Certifying the spin gap of an acyclic C₁₂H₁₄ non-Kekulé diradical in the extended Hubbard model

The molecule is C₁₂H₁₄, with the SMILES [CH2]C(=C)C(=CC=C)C([CH2])=CC=C. Its 12 carbons, numbered in that order, have one π orbital each, and the 11 bonds are 1–2–3, 4–5–6–7, 8–9, 10–11–12, 2–4, 4–8 and 8–10. The Hamiltonian is H = −t Σ hᵢⱼ + U Σ nᵢ↑nᵢ↓ + V Σ (nᵢ − 1)(nⱼ − 1), where hᵢⱼ = Σσ (c†ᵢσ cⱼσ + h.c.) hops along a bond. Here t = 1, U = 6 and V = 1.5 on the bonds, so energies are in units of t.

For 12 π electrons in this finite lattice model, E(S) is the lowest energy with total spin S. Which spin lies lowest, and by how much?

Bounds are rounded outwards (lower ones down, upper ones up). Gaps and ratios come from the rounded numbers.

The Hückel levels are ±2.220, ±1.642, ±1.414, ±1.089, ±0.436 and 0 (twice), so 12 free electrons leave an open shell, with two in the two orbitals at 0. That level is spanned by |1⟩ − |3⟩ and |9⟩ − |10⟩ + |12⟩, which share no atom. Atoms 1, 3, 4, 6, 9, 10 and 12 form one sublattice, against five in the other, so Ovchinnikov's rule suggests S = 1. The table has the first four of the seven possible spins.

S | multiplets | free electrons | E(S) ≤ (Lanczos vector)
0 | 226,512 | −13.60 | −5.5749
1 | 382,239 | −13.60 | −5.6042
2 | 196,625 | −12.73 | −5.2742
3 | 44,044 | −10.55 | −4.3159

The trial states suggest Δ = E(0) − E(1) ≈ 0.0293, but a positive lower bound on Δ needs a lower bound on E(0) above −5.6042. We minimize ⟨H⟩ over moments for which ⟨A†B⟩ is a positive semidefinite matrix, and verify the dual solution in interval arithmetic. The sector enters as ⟨A†Z⟩ = 0 for Z = Σnᵢ − 12 and the total Sᶻ − S and S⁺, which annihilate a multiplet's top state. Moments are averaged over particle–hole conjugation and the symmetry (1↔3). Rung 0 draws A and B from 1, cᵢσ, nᵢ, nᵢ↑nᵢ↓, cᵢ↑cᵢ↓ and the spins Sᵢ, and each later rung adds a family, all together with adjoints, spin-rotated images and i ↔ j.

rung | added | moments | seconds | E(0) ≥ | E(1) ≥ | Δ ≥ | Δ ≤
0 | – | 265 and 469 | 0.2 | −13.6026 | −13.6026 | −7.9984 | 8.0277
1 | nᵢ↓cᵢ↑ on the 12 atoms | 346 and 636 | 0.4 | −8.2687 | −8.0690 | −2.6645 | 2.4941
2 | c†ᵢσ cⱼσ′ and cᵢσ cⱼσ′ on the 11 bonds | 677 and 1445 | 2.7 | −6.4469 | −6.3158 | −0.8427 | 0.7409
3 | Sᶻᵢcⱼ↑ + S⁻ᵢcⱼ↓ on the 11 bonds | 927 and 1946 | 4.8 | −6.0519 | −6.0008 | −0.4477 | 0.4259
4 | nᵢcⱼ↑ on the 11 bonds | 1313 and 2730 | 13 | −5.9958 | −5.9475 | −0.3916 | 0.3726
5 | c†ⱼ↓cᵢ↑cᵢ↓ on the 11 bonds | 1835 and 3786 | 24 | −5.9308 | −5.8851 | −0.3266 | 0.3102

No rung proves Δ > 0: the last leaves 0.3559 between the bounds on E(0), which is 12 times the expected gap. The differences of each rung's two lower bounds, −0.1997, −0.1311, −0.0511, −0.0483 and −0.0457 from rung 1 on, are only estimates, and rungs 1, 2, 3, 4 and 5 have the sign opposite to the trial states'.

Fixing Sᶻ = 0 alone could never prove this order, since the triplet has such a component too. At rung 3 the bound with no condition on the spin is −6.0925, against −6.0519 for S = 0.

Some uncertified moments at rung 5, beside the symmetry-averaged trial states', are:

moment | S = 0, optimum | S = 0, trial | S = 1, optimum | S = 1, trial
⟨Sᶻ₁⟩ | 0.000 | 0.000 | 0.259 | 0.323
⟨Sᶻ₂⟩ | 0.000 | 0.000 | −0.082 | −0.136
⟨Sᶻ₄⟩ | 0.000 | 0.000 | 0.066 | 0.113
⟨Sᶻ₅⟩ | 0.000 | 0.000 | −0.010 | −0.109
⟨Sᶻ₆⟩ | 0.000 | 0.000 | 0.016 | 0.052
⟨Sᶻ₇⟩ | 0.000 | 0.000 | 0.024 | −0.079
⟨Sᶻ₈⟩ | 0.000 | 0.000 | −0.067 | −0.126
⟨Sᶻ₉⟩ | 0.000 | 0.000 | 0.230 | 0.258
⟨h₁₂⟩ | 0.904 | 0.926 | 0.906 | 0.920
⟨h₂₄⟩ | 0.694 | 0.528 | 0.689 | 0.578
⟨h₄₅⟩ | 1.048 | 1.116 | 1.013 | 1.059
⟨h₄₈⟩ | 0.690 | 0.546 | 0.711 | 0.595
⟨h₅₆⟩ | 0.788 | 0.653 | 0.813 | 0.678
⟨h₆₇⟩ | 1.126 | 1.213 | 1.097 | 1.194
⟨h₈₉⟩ | 0.954 | 1.046 | 0.940 | 1.014
⟨h₈,₁₀⟩ | 0.844 | 0.751 | 0.831 | 0.772
electrons per orbital at −1.089 | 1.634 | 1.621 | 1.630 | 1.625
electrons per orbital at −0.436 | 1.424 | 1.474 | 1.390 | 1.442
electrons per orbital at 0.000 | 1.000 | 1.000 | 1.000 | 1.000
electrons per orbital at 0.436 | 0.576 | 0.526 | 0.610 | 0.558

For other values of V the first rungs give these lower bounds on Δ.

V | E(1) ≤ | E(0) ≤ | difference | rung 1 | rung 2 | rung 3
0 | −4.559 | −4.529 | 0.030 | −1.202 | −0.921 | −0.355
0.75 | −5.031 | −5.001 | 0.030 | −1.796 | −0.885 | −0.396
3 | −7.309 | −7.289 | 0.020 | −6.303 | −1.227 | −1.184
6 | −26.137 | −26.137 | 0.000 | −7.175 | −3.137 | −3.137